Sums of squares for a spin-½ chain with YIY, XZ and X terms

Each site n ∈ ℤ has a spin ½, with Pauli matrices Xₙ, Yₙ, Zₙ, and

H = Σₙ [−YₙYₙ₊₂ + 0.5 XₙZₙ₊₁ − 0.5 Xₙ].

Bound the ground-state energy per site, e, by writing H as a constant plus squares.

Bounds are rounded outwards (lower ones down, upper ones up). Gaps come from the printed numbers, unless stated otherwise.

Term by term, e ≥ −2. Anticommuting terms do better: (−Y₁Y₃ + 0.5X₂Z₃ − 0.5X₃)² = 1.5, so e ≥ −√1.5 ≥ −1.225.

A square A†A has a nonnegative mean, and a Pauli string's lies in [−1, 1]. Write ≃ for equality once summed over translates.
A = 12 − 4X₃ + 3X₂Z₃ + 2X₃Z₄ − 5Y₁Y₃ − 5Y₃Y₅ has A†A = 223 − 96X₃ − 16Z₄ + 72X₂Z₃ + 48X₃Z₄ − 120Y₁Y₃ − 120Y₃Y₅ + 50Y₁Y₅ ≃ 223 − 96X₁ − 16Z₁ + 120X₁Z₂ − 240Y₁Y₃ + 50Y₁Y₅.
B = 2 + 2iY₁ − 3iY₃ − 6Y₁Y₃ − 3iZ₁Y₃ + 4Y₃Y₅ has B†B = 78 − 36X₁ + 18Z₁ − 36Y₁Y₃ + 16Y₃Y₅ − 48Y₁Y₅ ≃ 78 − 36X₁ + 18Z₁ − 20Y₁Y₃ − 48Y₁Y₅.
The summand of H is then ≃ 0.00388 A†A + 0.0034 B†B − 1.13044 − 0.00512 X₁ + 0.00088 Z₁ + 0.0344 X₁Z₂ − 0.0008 Y₁Y₃ − 0.0308 Y₁Y₅, so e ≥ −1.20244, after subtracting the sizes of the leftover strings.

Matrix-product states of bond dimension χ give e ≤ −1.066 (χ = 2), −1.097 (χ = 4) and −1.098 (χ = 8 to 32). From its unrounded means, the best has ⟨A†A⟩ = 11.3 and ⟨B†B⟩ = 6.6. With their weights these contribute 0.044 + 0.022 = 0.066 to its excess of about 0.104 over −1.20244, and the leftover strings the rest. The best product state found has −1.0667, which puts the correlation energy at about 0.0313. Gaps to −1.098 below are fractions of that.

A semidefinite program finds the best squares built from all strings, of limited length, in a window of sites, with leftover terms of H bounded by their size:

most factors | most sites spanned | window | strings | e ≥ | gap | time
1 | 1 | 4 | 13 | −1.50001 | 13× | 0.01 s
1 | 1 | 12 | 37 | −1.50001 | 13× | 0.02 s
2 | 2 | 4 | 40 | −1.160 | 198% | 0.02 s
2 | 2 | 10 | 112 | −1.125 | 86% | 0.3 s
2 | 3 | 6 | 100 | −1.119 | 67% | 0.1 s
3 | 3 | 4 | 112 | −1.160 | 198% | 0.1 s
3 | 3 | 6 | 208 | −1.114 | 51% | 2 s
2 | 3 | 10 | 184 | −1.110 | 38% | 2 s

So −1.110 ≤ e ≤ −1.098. The lower bound comes from the row (2, 3, 10), by a separate certificate that is not printed. The row (2, 3, 6) falls from −1.119 to −1.122 when the squares may not use Yₙ anywhere, −1.122 without Zₙ, −1.121 without Xₙ, −1.121 without YₙZₙ₊₁, −1.120 without XₙYₙ₊₁ and −1.120 without YₙYₙ₊₁. Dropping the identity or YₙYₙ₊₂ alone widens its unrounded gap by under 3%. Other strings, which it uses no more than these, were not tested.

uncertified mean | best row's optimum | trial state
YₙYₙ₊₂ | 0.876 | 0.891
XₙZₙ₊₁ | −0.177 | −0.140
Xₙ | 0.291 | 0.274
Zₙ | −0.082 | −0.071
YₙYₙ₊₄ | 0.864 | 0.884